Cutting a C₂₃H₁₇ anion with four hexagons into fragments: lower bounds in the Hubbard model

The neutral parent is C₂₃H₁₇, with the SMILES [CH](C=Cc1ccccc1)c1ccc2cc3ccccc3cc2c1. Its 23 carbons, numbered in that order, have one π orbital each, and the 26 bonds are 1–2–…–9, 10–11–…–23, 1–10, 4–9, 10–23, 13–22 and 15–20. The Hamiltonian is H = −t Σ hᵢⱼ + U Σ nᵢ↑nᵢ↓, where hᵢⱼ = Σσ (c†ᵢσ cⱼσ + h.c.) hops along a bond. Here t = 1 and U = 3, so energies are in units of t.

We bound E₀, the lowest energy of this finite lattice model with 24 π electrons, using interacting pieces of at most six atoms.

Bounds are rounded outwards (lower ones down, upper ones up, after a tiny safety margin that can shift even round values), unless marked “about”. Gaps and percentages come from the printed numbers.

From above, the best determinant found, which breaks spin symmetry with |n↑ − n↓| up to 0.63, gives −13.025 and a matrix-product state of bond dimension 300 gives E₀ ≤ −15.721, with a hopping energy of −27.9. For a lower bound, put xᵢ = nᵢ − 1 and qᵢ = xᵢ²/2. Since Σxᵢ = 1, the on-site terms equal 3Σqᵢ + 1.5, and any multiple μ(Σxᵢ − 1) can be subtracted. If H is cut into pieces, E₀ is at least the sum of their lowest eigenvalues, each taken over all electron numbers N and spins S (Anderson's bound).

Start with the bonds. Each term is shared equally among those of the 26 pieces that contain it. Here μ = 2.4, which leaves a constant of 3.9. Like pieces share a row.

piece | how many | N, S | energy ≥
−h₁₂ + 1.5(q₁ + q₂) − 1.2(x₁ + x₂) | 10 | 3, 1/2 | −1.451
−h₁,₁₀ + 1.5q₁ + q₁₀ − 1.2x₁ − 0.8x₁₀ | 14 | 2, 0 | −1.492
−h₁₃,₂₂ + q₁₃ + q₂₂ − 0.8(x₁₃ + x₂₂) | 2 | 2, 0 | −1.562

So E₀ ≥ 3.9 − 10×1.451 − 14×1.492 − 2×1.562 = −34.622. The pieces' ground states disagree: ⟨q₁⟩ is 0.181 in {1, 10} but 0.250 in {1, 2} (the symmetry-averaged trial state has 0.167). Moving a little of a term to the piece where it contributes the higher energy raises the sum.

The next table tunes the shares, then adds a free-electron piece that spans the whole graph (its minimum is −Σ|one-electron levels|), and then lets overlapping pieces trade terms Sᵢ·Sⱼ, xᵢxⱼ and longer hops that cancel in the sum. Each entry has its own tuned μ. A linking piece is a bond that those rings miss, with its neighbours if that makes at most six.

pieces | how many | atoms in each | equal | tuned | free piece | trades | gap/hopping energy | seconds
bonds | 26 | 2 | −34.06 | −33.91 | −24.60 | −24.60 | 32% | 4.3
stars (an atom and its neighbours) | 23 | 3–4 | −21.01 | −19.15 | −19.15 | −18.92 | 11% | 7.7
connected triples | 35 | 3 | −22.91 | −21.63 | −20.63 | −20.27 | 16% | 12
hexagons with linking pieces | 8 | 4–6 | −19.40 | −18.50 | −18.26 | −17.91 | 7.8% | 21
connected sets of four | 52 | 4 | −22.60 | −18.63 | −18.63 | −17.84 | 7.6% | 72
bonds with all their neighbours | 26 | 4–6 | −20.69 | −18.23 | −18.23 | −17.30 | 5.7% | 63

For the bonds with all their neighbours, the three steps remove 50%, 0% and 19% of the equal shares' gap. The connected sets of four end above the hexagons with linking pieces, although the latter have up to six atoms. Without the free piece, the tuned bonds do worse than simply dropping U, which gives about −31.25.

Here is a whole certificate on the hexagons with linking pieces, with the shares from the column “tuned” rounded. Here μ = 0.9, which leaves a constant of 2.4. A piece's slack is its mean in the trial state less its bound.

piece | copies | N, S | energy ≥ | slack
−0.3h₁₂ − 0.4h₂₃ − 0.2h₃₄ + 0.3q₁ + 1.2q₂ + 1.1q₃ + 0.2q₄ − 0.1(x₁ + x₄) − 0.2x₂ − 0.3x₃ | 1 | 4, 0 | −0.741 | 0.112
−0.4h₁₂ − 0.2h₁,₁₀ − 0.3h₂₃ + q₁ + 1.2q₂ + 0.3q₃ + 0.1q₁₀ − 0.3(x₁ + x₂) − 0.1(x₃ + x₁₀) | 1 | 4, 0 | −0.776 | 0.094
−0.3h₁₂ − 0.8h₁,₁₀ − 0.5(h₁₀,₁₁ + h₁₀,₂₃) + 1.7q₁ + 0.3(q₂ + q₂₃) + 2.2q₁₀ + 0.4q₁₁ − 0.5x₁ − 0.2x₂ − 0.3x₁₀ − 0.1(x₁₁ + x₂₃) | 1 | 6, 0 | −1.641 | 0.222
−0.3h₂₃ − 0.8h₃₄ − 0.5(h₄₅ + h₄₉) + 0.3(q₂ + q₅ + q₉) + 1.6q₃ + 2q₄ − 0.2x₂ − 0.5x₃ − 0.3x₄ − 0.1(x₅ + x₉) | 1 | 6, 0 | −1.716 | 0.232
−0.5(h₄₅ + h₄₉) − (h₅₆ + h₆₇ + h₇₈ + h₈₉) + 0.8q₄ + 2.7(q₅ + q₉) + 3(q₆ + q₇ + q₈) − 0.5x₄ − 0.8(x₅ + x₉) − 0.9(x₆ + x₇ + x₈) | 1 | 7, 1/2 | −3.747 | 0.117
−0.5(h₁₀,₁₁ + h₁₀,₂₃) − (h₁₁,₁₂ + h₁₂,₁₃ + h₂₂,₂₃) − 0.7h₁₃,₂₂ + 0.7q₁₀ + 2.6q₁₁ + 3q₁₂ + 1.8(q₁₃ + q₂₂) + 2.7q₂₃ − 0.5(x₁₀ + x₂₂) − 0.8(x₁₁ + x₂₃) − 0.9x₁₂ − 0.4x₁₃ | 1 | 6, 0 | −3.806 | 0.680
−(h₁₃,₁₄ + h₁₄,₁₅ + h₂₀,₂₁ + h₂₁,₂₂) − 0.3h₁₃,₂₂ − 0.4h₁₅,₂₀ + 1.2(q₁₃ + q₂₂) + 3(q₁₄ + q₂₁) + 1.3(q₁₅ + q₂₀) − 0.5x₁₃ − 0.9(x₁₄ + x₂₁) − 0.3(x₁₅ + x₂₀) − 0.4x₂₂ | 1 | 6, 0 | −4.154 | 0.846
−(h₁₅,₁₆ + h₁₆,₁₇ + h₁₇,₁₈ + h₁₈,₁₉ + h₁₉,₂₀) − 0.6h₁₅,₂₀ + 1.7(q₁₅ + q₂₀) + 3(q₁₆ + q₁₇ + q₁₈ + q₁₉) − 0.6(x₁₅ + x₂₀) − 0.9(x₁₆ + x₁₇ + x₁₈ + x₁₉) | 1 | 6, 0 | −4.416 | 0.573

So E₀ ≥ 2.4 − 0.741 − 0.776 − 1.641 − 1.716 − 3.747 − 3.806 − 4.154 − 4.416 = −18.597. The slacks add up to 2.876, which is this certificate's gap, and 29% of that lies in the piece on {13, 14, 15, 20, 21, 22}. The best entry in the table of all the cuts gives −17.30 ≤ E₀ ≤ −15.721.